Intermediate Hamiltonians for a Coulomb potential with delayed screening

In the continuum in three dimensions, H = −½∇² + V(r) in atomic units, with V(r) = −(1/r + 0.05)e^(−0.05r). Bound the lowest level E with ℓ = 1, by splitting off a solvable Coulomb Hamiltonian H₀ and projecting the rest on N functions. Errors, in brackets, are relative to the binding energy.

Bounds are rounded outwards (lower ones down, upper ones up), and the Sturmians' κ and Z in the safe direction. Errors come from the printed numbers.

Write H = H₀ + W with W > 0. By Cauchy–Schwarz, W ≥ Σ|i⟩(B⁻¹)ᵢⱼ⟨j| for any N functions, where Bᵢⱼ = ⟨i|1/W|j⟩. Bazley takes H₀'s lowest eigenstates, so the levels are bounded below by those of an N×N matrix, but capped at the first level of H₀ that is left out. Ritz's upper bound uses ⟨i|W|j⟩ in place of B⁻¹. Integrals and eigenvalues are enclosed in interval arithmetic, and errors are measured from the middle of a validated node count's interval. The tables give that matrix's lowest eigenvalue, the cap, and the resulting bounds.

For ℓ = 1, −0.119890229 < E < −0.119890228, and the next level is between −0.045771 and −0.045770. The base potential −1.05/r leaves W = 1.05/r + (−1/r − 0.05)e^(−0.05r). H₀'s levels begin −441/3200, −49/800 and −441/12800, and its first two reduced radial functions are r²e^(−21r/40) and (1 − 7r/40)r²e^(−7r/20). In the first, ⟨1/W⟩ ≈ 58.9694, whose inverse 0.0169579 replaces ⟨W⟩ ≈ 0.0180721. For N = 2, with normalized functions, B ≈ [[58.9694, −5.31188], [−5.31188, 66.4242]] and B⁻¹ ≈ [[0.0170810, 0.00136595], [0.00136595, 0.0151640]].
N | matrix's lowest | cap | lower | Ritz | lower, next level
1 | −0.120855 | −49/800 | −0.12086 (0.81%) | −0.11974 (0.13%) | −0.0613 (34%)
2 | −0.120756 | −441/12800 | −0.12076 (0.73%) | −0.11978 (0.092%) | −0.04607 (0.65%)
3 | −0.120714 | −0.02205 | −0.12072 (0.69%) | −0.119803 (0.073%) | −0.04607 (0.65%)
4 | −0.120693 | −49/3200 | −0.12070 (0.68%) | −0.119809 (0.068%) | −0.04607 (0.65%)
6 | −0.120674 | −441/51200 | −0.12068 (0.66%) | −0.119814 (0.064%) | −0.04606 (0.63%)

The deeper base −3.9/r, tuned for N = 6, has the levels −1.90125, −0.845 and −0.4753125. In its lowest state, ⟨1/W⟩ ≈ 0.441596, whose inverse 2.26451 replaces ⟨W⟩ ≈ 2.82902. For N = 2, with normalized functions, B ≈ [[0.4415958, −0.1557332], [−0.1557332, 1.099105]] and B⁻¹ ≈ [[2.38362, 0.337737], [0.337737, 0.957686]].
N | matrix's lowest | cap | lower | Ritz | lower, next level
1 | 0.3633 | −0.845 | −0.845 (605%) | 0.93 (876%) | −0.845 (1750%)
2 | −0.0875 | −0.4753125 | −0.476 (297%) | −0.068 (43%) | −0.476 (940%)
3 | −0.119147 | −0.3042 | −0.305 (154%) | −0.1176 (1.9%) | −0.305 (566%)
4 | −0.120132 | −0.21125 | −0.212 (77%) | −0.11962 (0.23%) | −0.212 (363%)
6 | −0.120134 | −0.118828 | −0.12014 (0.21%) | −0.11962 (0.23%) | −0.1189 (160%)
The cap sets the lower bound on E at N = 1, 2, 3 and 4.

Bound Coulomb states are not complete, but the Sturmians Sₙ, which are r² e^(−κr) times Laguerre polynomials orthonormal in the weight 1/r, are. With a base −Z/r, they make H₀ + ½κ² diagonal, with entries κ(n + 2) − Z for n = 0, 1, …. Projecting W on Sₙ/r then proves E ≥ −½κ² if that diagonal plus B⁻¹ is positive, and no omitted entry is negative. Any Z ≥ 1 keeps W positive, and Z is taken about as large as the omitted entries allow. The Ritz column uses its own κ, at which −½κ² is its result. For N = 1, κ = 0.489686 and Z = 1.46 give the entries −0.480628 and 0.009058, and B⁻¹ ≈ 0.480629 lifts the first to 1.0×10⁻⁶. For N = 2, κ = 0.48967408 and Z = 1.95 give the entries −0.97065184, −0.48097776 and 0.00869632. Then B ≈ [[1.0298697114, 0.019828647149], [0.019828647149, 1.0042447036]], and the sum [[0.0007140441, −0.01917946], [−0.01917946, 0.5151742]] has determinant 5.4×10⁻⁹.
N | κ | Z | lower | Sturmian Ritz | time
1 | 0.489686 | 1.46 | −0.1198962 (0.0050%) | −0.11970 (0.16%) | 70 ms
2 | 0.48967408 | 1.95 | −0.11989036 (0.00011%) | −0.1198878 (0.0020%) | 0.2 s
From below, one Sturmian beats the best result with six bound states.